Completing the square for a hindered plane rotor

(a) A plane rotor has H = −d²/dθ² + V with V = −(1/4) cos θ − 2 cos 3θ, on 2π-periodic functions and in units of its rotational constant. E₀ is its lowest energy among states odd in θ. Bound E₀ from below by factorizing H, and from above by a trial state.
(b) As in (a), with V = −(1/4) cos θ − 9 cos 3θ.

Bounds are rounded outwards (lower ones down, upper ones up). Gaps, and the percentages by which bounds miss, come from the rounded numbers as printed.

(a) Writing ψ = f(θ) sin θ turns H into −∇² + V on f, where ∇²f = f″ + 2f′ cot θ, with weight sin²θ, and V gains the constant 1. With c = cos θ ∈ [−1, 1] and the constant 1 included, V = −8c³ + 23c/4 + 1.

For real W(θ), integrating ‖f′ + Wf‖² by parts gives H = A†A + U, with A = d/dθ + W and U = V + div W − W², where div W = W′ + 2W cot θ. As A†A ≥ 0, E₀ ≥ inf U, and a number lies under U if the difference can be written with no negative term.

With W = ac² sin θ, U = a²c⁶ − a²c⁴ + (5a − 8)c³ + (23/4 − 2a)c + 1, and inf U is largest near a = 0.772. For W = c² sin θ,
  div W = 5c³ − 2c and W² = c⁴ − c⁶
  U = c⁶ − c⁴ − 3c³ + 15c/4 + 1
  U + 4/5 = c⁶ − c⁴ − 3c³ + 15c/4 + 9/5 = (c + 2/3)²[c²(c − 2/3)² + (1 − c)(c/9 + 80/27) + 56/81] + (47c/324 + 641/3645) ≥ 0
so E₀ ≥ −4/5 = −0.8.

With W = (bc² + a) sin θ, U = b²c⁶ + (2ab − b²)c⁴ + (5b − 8)c³ + (a² − 2ab)c² + (3a − 2b + 23/4)c + 1 − a², and inf U is largest near a = −0.640 and b = 1.52. For W = (3c²/2 − 2/3) sin θ,
  div W = 15c³/2 − 5c and W² = −9c⁶/4 + 17c⁴/4 − 22c²/9 + 4/9
  U = 9c⁶/4 − 17c⁴/4 − c³/2 + 22c²/9 + 3c/4 + 5/9
  U − 12/25 = (c + 1/6)²[(9/4)(c² − c/6 − 7/8)² + (c + 1)(13/32 − 3c/16) + 31/256] + (1/64)(c − 7/9)² + 467/129600 ≥ 0
so E₀ ≥ 12/25 = 0.48.

Upper bound. The mean energy of any trial state is at least E₀. Take f = 1 − c/2, so that f′ = (1/2) sin θ. Averaging over the normalized measure, ⟨cⁿ⁺²⟩/⟨cⁿ⟩ = (n + 1)/(n + 4) and odd moments vanish, so ⟨c²⟩ = 1/4 and ⟨c⁴⟩ = 1/8. Then
  norm = ⟨c²/4 − c + 1⟩ = 1/16 + 1 = 17/16
  kinetic = ⟨−c²/4 + 1/4⟩ = −1/16 + 1/4 = 3/16
  potential = ⟨−2c⁵ + 8c⁴ − 105c³/16 − 11c²/2 + 19c/4 + 1⟩ = 1 − 11/8 + 1 = 5/8
and E₀ ≤ (3/16 + 5/8)/(17/16) = 13/17 < 0.765.

So 0.480 ≤ E₀ ≤ 0.765, a gap of 9.7% of the height above the bottom of the well (2.95). Numerically (uncertified) E₀ ≈ 0.6997. On the same scale the lower bounds −0.800 and 0.480 miss it by 51% and 7.4%, and the upper by 2.2%. In the numerical state, and for the last W, ⟨A†A⟩ makes up 6% of E₀ − 12/25 and ⟨U − 12/25⟩ the other 94%.

(b) With c = cos θ ∈ [−1, 1] and the constant 1 included, V = −36c³ + 107c/4 + 1.

With W = ac² sin θ, U = a²c⁶ − a²c⁴ + (5a − 36)c³ + (107/4 − 2a)c + 1, and inf U is largest near a = 1.95. For W = (5c²/2) sin θ,
  div W = 25c³/2 − 5c and W² = 25c⁴/4 − 25c⁶/4
  U = 25c⁶/4 − 25c⁴/4 − 47c³/2 + 87c/4 + 1
  U + 8 = 25c⁶/4 − 25c⁴/4 − 47c³/2 + 87c/4 + 9 = (c + 3/5)²[(25/4)c²(c − 3/5)² + (1 − c)(7c/4 + 463/20) + 27/20] + c² + (27c/500 + 9/50) ≥ 0
so E₀ ≥ −8.

With W = (bc² + a) sin θ, U = b²c⁶ + (2ab − b²)c⁴ + (5b − 36)c³ + (a² − 2ab)c² + (3a − 2b + 107/4)c + 1 − a², and inf U is largest near a = −1.80 and b = 5.24. For W = (16c²/3 − 11/6) sin θ,
  div W = 80c³/3 − 97c/6 and W² = −256c⁶/9 + 48c⁴ − 275c²/12 + 121/36
  U = 256c⁶/9 − 48c⁴ − 28c³/3 + 275c²/12 + 127c/12 − 85/36
  U + 11/3 = (c + 1/4)²[(256/9)(c² − c/4 − 4/5)² + (16/15)(c + 17/24)² + 6233/29700] + (25/132)(c + 4/5)² ≥ 0
so E₀ ≥ −11/3 > −3.67.

Upper bound. Take f = 1 − 10c/7, so that f′ = (10/7) sin θ. Averaging over the normalized measure, ⟨cⁿ⁺²⟩/⟨cⁿ⟩ = (n + 1)/(n + 4) and odd moments vanish, so ⟨c²⟩ = 1/4 and ⟨c⁴⟩ = 1/8. Then
  norm = ⟨100c²/49 − 20c/7 + 1⟩ = 25/49 + 1 = 74/49
  kinetic = ⟨−100c²/49 + 100/49⟩ = −25/49 + 100/49 = 75/49
  potential = ⟨−3600c⁵/49 + 720c⁴/7 + 911c³/49 − 3645c²/49 + 669c/28 + 1⟩ = 90/7 − 3645/196 + 1 = −929/196
and E₀ ≤ (75/49 − 929/196)/(74/49) = −17/8 < −2.12.

So −3.67 ≤ E₀ ≤ −2.12, a gap of 25% of the height above the bottom of the well (6.16). Numerically (uncertified) E₀ ≈ −3.087. On the same scale the lower bounds −8.00 and −3.67 miss it by 80% and 9.5%, and the upper by 16%. In the numerical state, and for the last W, ⟨A†A⟩ makes up 22% of E₀ + 11/3 and ⟨U + 11/3⟩ the other 78%.